Lowest level of a polyomino of 13 squares with attractive walls

· · · · A ·
B C D E F ·
G H I J K L
· · · · M ·

In the union of these 13 unit squares, a particle has the energy ∫|∇ψ|² + ∮αψ², so that ∂ψ/∂n + αψ = 0 on the boundary. Here α = −1 on every wall. Bound the lowest eigenvalue λ, in the continuum. Also bound s = ∫ψ² over the walls with α = −1, for the normalized ground state.

Bounds are rounded outwards (lower ones down, upper ones up). Gaps and the bounds on s come from the printed numbers.

A constant ψ gives λ ≤ (−1×20)/13 = −20/13. Along a straight run of squares, the energy per unit probability is at least the lowest level of an interval with the same length and end coefficients.

direction | runs | length | α at the ends | level ≥
along x | A, M | 1 | −1, −1 | −2.383
along x | BCDEF | 5 | −1, −1 | −1.026
along x | GHIJKL | 6 | −1, −1 | −1.010
along y | AFKM | 4 | −1, −1 | −1.067
along y | BG, CH, DI, EJ | 2 | −1, −1 | −1.440
along y | L | 1 | −1, −1 | −2.383

No square's two runs are cheaper than A's, so slicing gives λ ≥ −3.45.

From above, try a piecewise bilinear ψ with these corner values:

 ·  ·  ·  · 15 14  ·
 0  0  0  1  3  6  ·
 0  0  0  1  1  5 19
 0  0  0  1  4  7 19
 ·  ·  ·  · 18 17  ·

Summed over A to M, ∫|∇ψ|² = (622 + 0 + 0 + 6 + 16 + 88 + 0 + 0 + 6 + 36 + 112 + 1024 + 886)/6 = 466 and ∫ψ² = (3556 + 0 + 0 + 12 + 88 + 550 + 0 + 0 + 12 + 126 + 706 + 6136 + 5200)/36 = 2731/6. The integral of ψ² is 5248/3 where α = −1. So λ ≤ −7700/2731 ≤ −2.819.

Hersch's method gives each shared edge its own number p, and adds p∫ψ² over that edge to the energy on one side and −p∫ψ² on the other, which changes nothing in total. Each square then separates into intervals with these Robin coefficients at their ends (α at walls), and λ is at least the lowest square's level. The table gives each interval's two coefficients and its ground state, with rounded constants and coordinates measured within the square, and adds up the exact levels, each rounded down.

square | x ends: ground state | y ends: ground state | level ≥
A | (−1, −1): cosh(1.54x − 0.77) | (1.25, −1): sinh(0.963y + 1.0) | −2.383 − 0.928 = −3.311
B | (−1, −0.54): cosh(1.36(1−x) − 0.42) | (−0.03, −1): cosh(1.21y − 0.025) | −1.850 − 1.458 = −3.308
C | (0.54, −1.26): cosh(1.34x + 0.43) | (−0.11, −1): cosh(1.23y − 0.090) | −1.786 − 1.510 = −3.296
D | (1.26, −1.31): cosh(1.31x + 1.9) | (−0.2, −1): cosh(1.25y − 0.16) | −1.727 − 1.572 = −3.299
E | (1.31, −1.27): sinh(1.27x + 2.0) | (−0.36, −1): cosh(1.30y − 0.28) | −1.605 − 1.693 = −3.298
F | (1.27, −1): sinh(0.960x + 0.99) | (−0.59, −1.25): cosh(1.54y − 0.40) | −0.922 − 2.367 = −3.289
G | (−1, −0.57): cosh(1.37(1−x) − 0.44) | (−1, 0.03): cosh(1.19(1−y) + 0.025) | −1.879 − 1.422 = −3.301
H | (0.57, −1.32): cosh(1.39x + 0.44) | (−1, 0.11): cosh(1.17(1−y) + 0.094) | −1.933 − 1.375 = −3.308
I | (1.32, −1.4): cosh(1.41x + 1.7) | (−1, 0.2): cosh(1.15(1−y) + 0.18) | −1.975 − 1.326 = −3.301
J | (1.4, −1.43): cosh(1.43x + 2.2) | (−1, 0.36): cosh(1.12(1−y) + 0.33) | −2.051 − 1.247 = −3.298
K | (1.43, −1.25): sinh(1.23x + 1.3) | (−1.25, 0.59): cosh(1.32(1−y) + 0.48) | −1.525 − 1.743 = −3.268
L | (1.25, −1): sinh(0.963x + 1.0) | (−1, −1): cosh(1.54y − 0.77) | −0.928 − 2.383 = −3.311
M | (−1, −1): cosh(1.54x − 0.77) | (−1, 1.25): sinh(0.963(1−y) + 1.0) | −2.383 − 0.928 = −3.311

Hence λ ≥ −3.311, set by A, L and M. Subdividing tightens this. Each row below uses the optimal p on its grid for the lower bound, and Rayleigh–Ritz with piecewise biquadratic functions for the upper one. Graded parts grow as 1:3:5:… from both ends.

parts per side | numbers p | functions | lower | upper | gap/(−upper) | time
1 | 16 | 73 | −3.308 | −3.254 | 1.7% | 8 ms
2 equal | 84 | 249 | −3.281 | −3.261 | 0.61% | 30 ms
4 graded | 376 | 913 | −3.2696 | −3.2643 | 0.16% | 50 ms
8 graded | 1584 | 3489 | −3.2662 | −3.2648 | 0.043% | 0.2 s
16 graded | 6496 | 13633 | −3.26526 | −3.26490 | 0.011% | 0.7 s

If α = −1 is changed to β, the old ground state shows that the new level is at most −3.26490 + (β + 1)s.

β | lower | upper | hence
−1.5 | −6.0952 | −6.0945 | s ≤ 5.67
−1.1 | −3.7703 | −3.7696 | s ≤ 5.06
−0.9 | −2.7911 | −2.7904 | s ≥ 4.73
−0.5 | −1.2011 | −1.2006 | s ≥ 4.12

The best biquadratic trial state has s = 4.90, with 18.4% along the right of L, 16.5% along the bottom of M, 11.1% along the bottom of L, 10.4% along the top of A and 43.6% along the other eight.